The spin of four strongly repelling electrons on a seven-site cluster with 12 bonds

The seven sites have one orbital each, and the 12 bonds are 1–2–…–7, 1–3, 1–7, 2–7, 3–7, 4–6 and 5–7. The Hamiltonian is H = −t Σ hᵢⱼ + U Σ nᵢ↑nᵢ↓, where hᵢⱼ = Σσ (c†ᵢσ cⱼσ + h.c.) hops along a bond. Here t = 1, so energies are in units of t.

This finite Hubbard model holds four electrons, and E(S) is its lowest energy with total spin S. Which spin does the ground state have at large U, and from which U on can that be proved?

Each U that suffices for the proof is rounded up, as are bounds marked ≤. Ratios come from the printed numbers.

The one-electron levels are −3.55503, −1.74771, −0.11890, 1 (twice), 1.24217 and 2.17948. The fully polarized state fills the lowest four, for an energy of −4.4216 at any U. Let T be the hopping, P project on states with no doubly occupied site, and Q = 1 − P. At U = ∞ only PTP is left.

S | multiplets in P | in Q | lowest of T | lowest of PTP
0 | 70 | 126 | −10.6055 | −6.4667
1 | 105 | 105 | −8.9767 | −5.8400
2 | 35 | 0 | −4.4216 | −4.4216

The singlet wins at U = ∞, and since that state feels no repulsion, its energy E* ≈ −6.4667 is an upper bound at every U. For another spin, let γ be the height of PTP above E*, and κ the depth of T below E*, so that Q(H − E*)Q ≥ U − κ. With B = QTP, the Schur complement shows that this spin lies above E* once U > κ + ‖B(PTP − E*)⁻¹B†‖, and more crudely once U > κ + ‖B‖²/γ. For S = 1 the crude value is about 2.5100 + 16.89/0.6267. Keeping all of QHQ gives the exact U at which the spin passes E*. Each value is rounded up and verified (0.06 s in all), and covers every larger U. S = 2 has no states in Q, and stays above E*.

S | κ | γ | ‖B‖² | U that suffices: crude | with the resolvent | with all of QHQ
1 | 2.5100 | 0.6267 | 16.89 | 29.5 | 26.7 | 20.9

So the ground state is a singlet for every U ≥ 20.9. The crude test asks for 1.41 times that, and the resolvent for 1.28 times. The singlet's own energy is lower at finite U, and an upper bound found at one U holds for all smaller U. Using it in place of E* extends the proof a step at a time.

from U | E(0) ≤ | first other spin to reach it | proved down to U
20.9 | −7.3308 | 1 | 6.49
6.49 | −8.4688 | 1 | 1.33
1.33 | −9.9295 | none | 0

Together these prove S = 0 for all U ≥ 0. Uncertified values of E(S) − E*, for the spins that depend on U, are:

U | S = 0 | S = 1
1 | −3.614 | −2.115
2 | −3.184 | −1.785
5 | −2.296 | −1.092
10 | −1.527 | −0.497
20 | −0.897 | −0.023
50 | −0.395 | 0.344
100 | −0.204 | 0.482

Other electron numbers N < 7 go the same way.

N | E* | other S | κ | γ | ‖B‖² | U with the resolvent | with all of QHQ
2 | −5.9476 (S = 0) | 1 | −0.6449 | 0.6449 | 0.00 | 0 | 0
3 | −6.5993 (S = 1/2) | 3/2 | −1.1777 | 1.1777 | 0.00 | 0 | 0
5 | −5.1037 (S = 1/2) | 3/2 | 2.8730 | 0.3752 | 16.13 | 39.6 | 33.6
5 | the same | 5/2 | −1.6821 | 1.6821 | 0.00 | 0 | 0
6 | −2.9274 (S = 0) | 1 | 6.7970 | 0.0529 | 21.89 | 388 | 380
6 | the same | 2 | 4.0493 | 0.2994 | 15.17 | 42.7 | 37.2
6 | the same | 3 | −0.7479 | 0.7479 | 0.00 | 0 | 0